Order of two Bloch levels at X in a face-centred cubic lattice with space group F4̄3c

A particle in the infinite continuum has H = −∇² + V, with

V = 0.8 C₁ − 2 C₂ − 0.6 C₃
C₁ = cos 2x + cos 2y + cos 2z
C₂ = sin 2x sin 2y sin 2z
C₃ = sin 5x sin 3y sin z − sin 5x sin y sin 3z + cyclic

Lengths are in units of a/2π and energies of (2πħ/a)²/2m, for a cube of side a. Reciprocal vectors G = (h, j, l) have integer entries that are all even or all odd, and |G|² = h² + j² + l².

At Bloch vector k = (1, 0, 0), sector A is odd under (x, y, z) → (x + π, −z, −y) and (−x, −z, y + π). Sector B is odd under (−x + π, z, −y) and (x + π, −z, −y). Bound their lowest levels, E_A and E_B, and Δ = E_B − E_A. “+ cyclic” adds the two images, under x → y → z → x, of all the terms before it in its sum.

Bounds are rounded outwards (lower ones down, upper ones up), and each term in a sum's upper bound is rounded up. Percentages, and bounds on Δ for this V, come from the printed numbers.

Term by term V ≥ −(0.8×3 + 2×1 + 0.6×6) = −8, and subdividing the cell proves V ≥ v = −2.6.

Sector A has symmetrized waves of kinetic energy 1, 5, 9, …, of which eleven are needed.

function | kinetic energy t | mean square
f₁ = sin x | 1 | 1/2
f₂ = sin x cos 2y + sin x cos 2z | 5 | 1/2
f₃ = sin 3x | 9 | 1/2
f₄ = cos x sin 2y sin 2z | 9 | 1/8
f₅ = cos 3x sin 2y sin 2z | 17 | 1/8
f₆ = cos 4x sin 3y sin z − cos 4x sin y sin 3z | 26 | 1/4
f₇ = cos 2x sin 5y sin z − cos 2x sin y sin 5z | 30 | 1/4
f₈ = sin 5y sin 3z − sin 3y sin 5z | 34 | 1/2
f₉ = cos 2x sin 5y sin 3z − cos 2x sin 3y sin 5z | 38 | 1/4
f₁₀ = cos 4x sin 5y sin z − cos 4x sin y sin 5z | 42 | 1/4
f₁₁ = cos 6x sin 3y sin z − cos 6x sin y sin 3z | 46 | 1/4

C₁f₁ = −(1/2) f₁ + f₂ + (1/2) f₃
C₂f₁ = (1/2) f₄ − (1/2) f₅
C₃f₁ = (1/2) f₆ − (1/2) f₇ + (1/2) f₈ − (1/2) f₉ + (1/2) f₁₀ − (1/2) f₁₁
Vf₁ = −0.4 f₁ + 0.8 f₂ + 0.4 f₃ − f₄ + f₅ − 0.3 f₆ + 0.3 f₇ − 0.3 f₈ + 0.3 f₉ − 0.3 f₁₀ + 0.3 f₁₁

So f₁ has energy θ = 1 − 0.4 = 0.6, and squared couplings (after normalization) w₂ = 0.8² = 0.64, w₃ = 0.4² = 0.16, w₄ = 1²/4 = 0.25, w₅ = 1²/4 = 0.25, w₆ = 0.3²/2 = 0.045, w₇ = 0.3²/2 = 0.045, w₈ = 0.3² = 0.09, w₉ = 0.3²/2 = 0.045, w₁₀ = 0.3²/2 = 0.045 and w₁₁ = 0.3²/2 = 0.045. Orthogonal to f₁, H ≥ t + v ≥ 5 − 2.6 = 2.4. By the Schur complement, any E below 2.4 with Σ w/(t + v − E) ≤ θ − E is a lower bound. At E = 0.2 the sum is 0.64/2.2 + 0.41/6.2 + 0.25/14.2 + 0.045/23.2 + 0.045/27.2 + 0.09/31.2 + 0.045/35.2 + 0.045/39.2 + 0.045/43.2 ≤ 0.291 + 0.067 + 0.018 + 0.002 + 0.002 + 0.003 + 0.002 + 0.002 + 0.002 = 0.389, and θ − E = 0.4, so E_A ≥ 0.2. Temple's inequality, with variance Σw = 1.615 and the second level at least 2.4, gives 0.6 − 1.615/1.8 ≥ −0.30. V averages −0.4 in f₂, so f₁ + u f₂ has energy (0.6 + 1.6 u + 4.6 u²)/(1 + u²), and u = −0.19 gives E_A ≤ 0.45.

Sector B starts at t = 1, 5, 9, …, of which ten are needed.

function | t | mean square
g₁ = cos x | 1 | 1/2
g₂ = cos x cos 2y + cos x cos 2z | 5 | 1/2
g₃ = cos 3x | 9 | 1/2
g₄ = sin x sin 2y sin 2z | 9 | 1/8
g₅ = sin 3x sin 2y sin 2z | 17 | 1/8
g₆ = sin 4x sin 3y sin z − sin 4x sin y sin 3z | 26 | 1/4
g₇ = sin 2x sin 5y sin z − sin 2x sin y sin 5z | 30 | 1/4
g₈ = sin 2x sin 5y sin 3z − sin 2x sin 3y sin 5z | 38 | 1/4
g₉ = sin 4x sin 5y sin z − sin 4x sin y sin 5z | 42 | 1/4
g₁₀ = sin 6x sin 3y sin z − sin 6x sin y sin 3z | 46 | 1/4

C₁g₁ = (1/2) g₁ + g₂ + (1/2) g₃
C₂g₁ = (1/2) g₄ + (1/2) g₅
C₃g₁ = (1/2) g₆ − (1/2) g₇ + (1/2) g₈ − (1/2) g₉ + (1/2) g₁₀
Vg₁ = 0.4 g₁ + 0.8 g₂ + 0.4 g₃ − g₄ − g₅ − 0.3 g₆ + 0.3 g₇ − 0.3 g₈ + 0.3 g₉ − 0.3 g₁₀

Here θ = 1 + 0.4 = 1.4, and w₂ = 0.8² = 0.64, w₃ = 0.4² = 0.16, w₄ = 1²/4 = 0.25, w₅ = 1²/4 = 0.25, w₆ = 0.3²/2 = 0.045, w₇ = 0.3²/2 = 0.045, w₈ = 0.3²/2 = 0.045, w₉ = 0.3²/2 = 0.045 and w₁₀ = 0.3²/2 = 0.045. E must stay below 5 − 2.6 = 2.4. At E = 0.87 the sum is 0.64/1.53 + 0.41/5.53 + 0.25/13.53 + 0.045/22.53 + 0.045/26.53 + 0.045/34.53 + 0.045/38.53 + 0.045/42.53 ≤ 0.419 + 0.075 + 0.019 + 0.002 + 0.002 + 0.002 + 0.002 + 0.002 = 0.523, and θ − E = 0.53, so E_B ≥ 0.87. Temple's inequality, with variance Σw = 1.525, gives 1.4 − 1.525/1 ≥ −0.13. V averages 0.4 in g₂, so g₁ + u g₂ has energy (1.4 + 1.6 u + 5.4 u²)/(1 + u²), and u = −0.19 gives E_B ≤ 1.25.

So far 0.42 ≤ Δ ≤ 1.05, which already puts A lower. Now let P project on a sector's n functions of least kinetic energy, listed above or not. Ritz's upper bound ignores the rest. Schur's lower bound keeps the couplings to them, but lowers V to −2.6 among them. Aronszajn's lowers W = V + 2.6 ≥ 0 to WP(PWP)⁻¹PW, and also bounds the second level, which Temple's inequality needs.

sector | n | Ritz (upper) | Schur | Aronszajn | Temple | (upper − best lower)/splitting | time
A | 1 | 0.60 | 0.21 | 0.26 | −0.11 | 43% | 4 ms
A | 5 | 0.401 | 0.370 | 0.371 | 0.257 | 3.8% | 5 ms
A | 12 | 0.385 | 0.373 | 0.373 | 0.307 | 1.5% | 8 ms
A | 28 | 0.3802 | 0.3740 | 0.3740 | 0.3278 | 0.79% | 13 ms
A | 63 | 0.374411 | 0.374378 | 0.374378 | 0.373902 | 0.0042% | 29 ms
A | 139 | 0.37437964 | 0.37437928 | 0.37437927 | 0.37436969 | 4.6×10⁻⁵% | 0.1 s
B | 1 | 1.40 | 0.87 | 0.94 | 0.41 | 58% | 5 ms
B | 5 | 1.188 | 1.158 | 1.159 | 1.056 | 3.7% | 5 ms
B | 12 | 1.173 | 1.161 | 1.161 | 1.096 | 1.5% | 8 ms
B | 28 | 1.1670 | 1.1623 | 1.1624 | 1.1256 | 0.58% | 12 ms
B | 63 | 1.162695 | 1.162656 | 1.162657 | 1.162110 | 0.0048% | 25 ms
B | 139 | 1.16265856 | 1.16265819 | 1.16265818 | 1.16264839 | 4.7×10⁻⁵% | 0.1 s

Hence 0.78827855 ≤ Δ ≤ 0.78827928, and A is lower. Among all the levels at this k (uncertified), E_A is band 1 and E_B is band 3.

First-order perturbation theory gives Δ = 0.8. Second order gives 0.6 − 0.64/4 − 0.41/8 − 0.25/16 − 0.045/25 − 0.045/29 − 0.09/33 − 0.045/37 − 0.045/41 − 0.045/45 ≈ 0.36373 for A, which is provably too low, by about 1.4% of |Δ|. For B it gives 1.4 − 0.64/4 − 0.41/8 − 0.25/16 − 0.045/25 − 0.045/29 − 0.045/37 − 0.045/41 − 0.045/45 ≈ 1.16646, which is provably too high, by about 0.48% of |Δ|.

By Hellmann–Feynman, ⟨C⟩ is a level's slope in that term's amplitude. The means in the converged states are uncertified, and the last column is proved.

term | mean in f₁ | in state A | in g₁ | in state B | Δ without the term
C₁ | −1/2 | −0.92 | 1/2 | 0.06 | [0.00268, 0.00269]
C₂ | 0 | 0.04 | 0 | 0.05 | [0.797, 0.798]
C₃ | 0 | 0.03 | 0 | 0.03 | [0.788, 0.789]